A lower bound from overlapping impurity models for a sawtooth ring of 7 triangles in the Hubbard model

The 14 sites have one orbital each, and the 21 bonds are 1–2–…–7, 1–7, 1–8, 1–9, 2–8, 2–10, 3–10, 3–11, 4–11, 4–12, 5–12, 5–13, 6–13, 6–14, 7–9 and 7–14. The Hamiltonian is H = −t Σ hᵢⱼ + Σ εᵢnᵢ + U Σ nᵢ↑nᵢ↓, where hᵢⱼ = Σσ (c†ᵢσ cⱼσ + h.c.) hops along a bond. Here t = 1 and U = 2, so energies are in units of t. The site energy εᵢ is −1 on sites 1, 2, 3, 4, 5, 6 and 7, and 0 elsewhere.

We bound E₀, the lowest energy of this finite lattice model with 12 electrons, by writing H as small impurity models plus free electrons.

Bounds are rounded outwards (lower ones down, upper ones up). Gaps and their percentages come from the printed numbers.

The one-electron levels are −4, −3.247 (twice), −1.555 (twice), −0.198 (twice) and 1 (seven times), so 12 free electrons leave an open shell, with two in the two orbitals at −0.198. The best determinant found, with Sᶻ = 1, gives −22.557 and a matrix-product state of bond dimension 320 gives E₀ ≤ −23.127. The difference, 0.570, serves as the correlation energy.

Let P be the spin-summed density matrix of free electrons at a temperature τ. For τ = 0.1, the best of seven tried for single sites, the chemical potential is −0.20 and the occupations, each rounded from its full value, are over 1.99 (×5), 1.00 (×2) and under 0.01 (×7). In P, site i is tied to just one other orbital, its bath fᵢ ∝ Σ Pᵢⱼcⱼ over j ≠ i. Since 2n↑n↓ = (n − 1)² + (n − 1), we take from H, for each site, the two-orbital piece (nᵢ − 1)² − vΣσ(c†ᵢσfᵢσ + h.c.) + a(nᵢ − 1) + b(Σσ f†ᵢσfᵢσ − 1), with fᵢ normalized. What remains has no interaction, and the lowest energies of all the parts add up to a lower bound, although the fᵢ overlap. A piece's lowest energy is taken over all electron numbers. Below, fᵢ is row i of 100P, rounded and without its smallest entries, for the first of the equivalent sites; v, a and b are tuned; and the slack is the piece's mean in the symmetry-averaged trial state less its bound.

sites | fᵢ ∝ | v | a | b | energy ≥ | slack
1, 2, 3, 4, 5, 6, 7 | 53c₈ + 53c₉ + 38c₂ + 38c₇ − 15c₃ − 15c₆ − 15c₁₀ − 15c₁₄ + 4c₄ + 4c₅ + 4c₁₂ | 0.81 | 0.05 | −0.08 | −1.1982 | 0.064
8, 9, 10, 11, 12, 13, 14 | 53c₁ + 53c₂ − 15c₃ − 15c₇ − 12c₉ − 12c₁₀ + 4c₅ − 3c₁₁ − 3c₁₄ | 0.37 | 0.88 | 0.23 | −0.4653 | 0.087

The 14 pieces add up to at least −11.6445. H's one-body matrix less theirs has eigenvalues e = −2.7844, −2.0997 (twice), −0.7174 (twice), −0.7131 (twice), −0.7122 (twice), −0.7076, −0.6826 (twice) and −0.6090 (twice), and the remainder is Σ e(n − 1) over those orbitals, plus Σεᵢ + (U/2)(12 − 14) = −9. With 12 electrons Σ e(n − 1) is at least −3.704, so E₀ ≥ −9 − 3.704 − 11.6445 = −24.3485. The 14 pieces' slacks add up to 1.057, which is 87% of the 1.2215 between this and the upper bound.

With P unrounded, τ sets how far the baths reach. A piece can also be a bond with its baths (orthogonalized to it and each other), any one-body terms and tuned shares of U. Each bound is found and verified in about 0.04 s for sites and 0.1 s for bonds, and gaps are shares of the correlation energy.

τ | neighbours' share of Σ Pᵢⱼ², i ≠ j | E₀ ≥ from 14 sites | gap | E₀ ≥ from 21 bonds | gap
0.1 | 89% | −24.312 | 208% | −23.851 | 127%
0.2 | 89% | −24.323 | 210% | −23.857 | 128%
0.3 | 90% | −24.394 | 222% | −23.881 | 132%
0.5 | 93% | −24.548 | 249% | −23.905 | 136%
0.7 | 96% | −24.635 | 265% | −23.932 | 141%
1 | 99% | −24.539 | 248% | −23.943 | 143%
2 | 99.9% | −24.557 | 251% | −24.007 | 154%

At τ = 0.1, the 35 connected triples with their baths (up to six orbitals, 13 s) give E₀ ≥ −23.343, a gap of 38%. Without baths, the bounds and gaps are −27.550 (776%) for sites, −26.467 (586%) for bonds, −24.752 (285%) for triples and −24.349 (214%) for connected sets of four. At best, −23.343 ≤ E₀ ≤ −23.127. At other U, the best of those temperatures give:

U | best determinant | E₀ ≤ | τ | E₀ ≥ from sites | gap | τ | E₀ ≥ from bonds | gap
0.5 | −26.3094 | −26.3456 | 2 | −26.7046 | 992% | 1 | −26.5608 | 594%
1 | −25.036 | −25.182 | 1 | −25.867 | 469% | 1 | −25.594 | 282%
4 | −18.116 | −20.021 | 0.3 | −22.434 | 127% | 1 | −21.310 | 68%
8 | −13.383 | −16.669 | 2 | −20.685 | 122% | 2 | −18.517 | 56%